An electron and a repulsive charge in a spherical cavity: hypervirial bounds

In effective atomic units, H = −½∇² + 1/r acts in the 3D continuum region r < 8, with ψ = 0 at r = 8. Use moments of the density to locate E, the lowest level with ℓ = 3, and its force on the wall at r = R = 8, meaning −∂E/∂R at fixed potential. Levels are counted within that sector.

Bounds, including intermediate ones, are rounded outwards (lower ones down, upper ones up), and the e at which the search starts is rounded down. Gaps come from the printed numbers.

With r = 8x and e = 128E, u = r × (radial function) obeys −u″ + Qu = eu, where Q = 12/x² + 16/x. Let ∫u² dx = 1 and w = u′(1)². For g(0) = 0, the commutator with g∂ + ∂g gives ⟨Dg⟩ = g(1)w, where Dg = ½g‴ + 2(e − Q)g′ − Q′g. So
  g = x: w = 2e − 16⟨1/x⟩
  g = x²: w = 4e⟨x⟩ − 24⟨1/x⟩ − 48
  g = x³: w = 6e⟨x²⟩ − 45 − 80⟨x⟩
  g = x⁴: w = 8e⟨x³⟩ − 60⟨x⟩ − 112⟨x²⟩
  g = x⁵: w = 10e⟨x⁴⟩ − 66⟨x²⟩ − 144⟨x³⟩
  g = x⁶: w = 12e⟨x⁵⟩ − 60⟨x³⟩ − 176⟨x⁴⟩
  g = x⁷: w = 14e⟨x⁶⟩ − 39⟨x⁴⟩ − 208⟨x⁵⟩
  g = x⁸: w = 16e⟨x⁷⟩ − 240⟨x⁶⟩
If Dg > 0 inside and g(1) ≤ 0, the two sides have opposite signs, so no level has that e. Dg is linear in e, so checking two energies excludes all between. The windows below are placed knowing the levels, from local-energy bounds.

Since 1/r ≥ 0.125, and the lowest level without it is at least 0.3814, E ≥ 0.5064. The search therefore starts at e = 64.

g = 6x − 4x² − 164x³ + 707x⁴ − 1199x⁵ + 912x⁶ − 258x⁷ has g(1) = 0 and
  x·Dg = e(12x − 16x² − 984x³ + 5656x⁴ − 11990x⁵ + 10944x⁶ − 3612x⁷) + 7572x − 29300x² − 50x³ + 117936x⁴ − 150450x⁵ + 53664x⁶.
At e = 64 that is 8340x − 30324x² − 63026x³ + 479920x⁴ − 917810x⁵ + 754080x⁶ − 231168x⁷, which stays above 1.3x on 0 < x < 1, coming closest near x = 0.50.
At e = 66 that is 8364x − 30356x² − 64994x³ + 491232x⁴ − 941790x⁵ + 775968x⁶ − 238392x⁷, which stays above 0.3x on 0 < x < 1, coming closest near x = 0.75.
This excludes 64 ≤ e ≤ 66.

g = 16x − 192x² + 979x³ − 2715x⁴ + 4377x⁵ − 4082x⁶ + 2038x⁷ − 421x⁸ has g(1) = 0 and
  x·Dg = e(32x − 768x² + 5874x³ − 21720x⁴ + 43770x⁵ − 48984x⁶ + 28532x⁷ − 6736x⁸) + 4352 − 34839x + 84580x² + 15198x³ − 385368x⁴ + 638950x⁵ − 423904x⁶ + 101040x⁷.
At e = 92 that is 4352 − 31895x + 13924x² + 555606x³ − 2383608x⁴ + 4665790x⁵ − 4930432x⁶ + 2725984x⁷ − 619712x⁸, which stays above 1.6 on 0 < x < 1, coming closest near x = 0.58.
At e = 97 that is 4352 − 31735x + 10084x² + 584976x³ − 2492208x⁴ + 4884640x⁵ − 5175352x⁶ + 2868644x⁷ − 653392x⁸, which stays above 0.56 on 0 < x < 1, coming closest near x = 0.37.
This excludes 92 ≤ e ≤ 97.

Local-energy bounds show that the lowest level is the only one between e = 66 and 92, with the next Δ ≈ 65.1 higher. For each degree of g, linear programs extend chains of excluded windows inwards from those two values until the steps become small, each aimed part of the way to the known level and checked exactly. On what is left, any g with g(1) = 1 puts w between the extremes of Dg.
degree | new windows | e ≥ | e ≤ | gap/Δ | w ≥ | w ≤ | seconds
4 | 0 | 66 | 92 | 0.40 | 108 | 159 | 0.06
6 | 0 | 66 | 92 | 0.40 | 109 | 159 | 0.09
8 | 7 | 66 | 78 | 0.18 | 111 | 131 | 0.2
10 | 11 | 72.1 | 74.0 | 0.029 | 120.8 | 124.3 | 0.4
12 | 14 | 72.61 | 72.72 | 0.0017 | 121.77 | 121.97 | 0.6
14 | 11 | 72.6634 | 72.6696 | 9.5e-5 | 121.870 | 121.882 | 0.7
The best of these give 0.567682 ≤ E ≤ 0.567732, and the force w/(2R³) = w/1024 lies between 0.119013 and 0.119026.

The eigenfunction has e ≈ 72.7, ⟨1/x⟩ ≈ 1.466, ⟨x⟩ ≈ 0.7055 and ⟨x²⟩ ≈ 0.5122 (uncertified), so the first relation reads w ≈ 145.4 − 23.5 ≈ 122.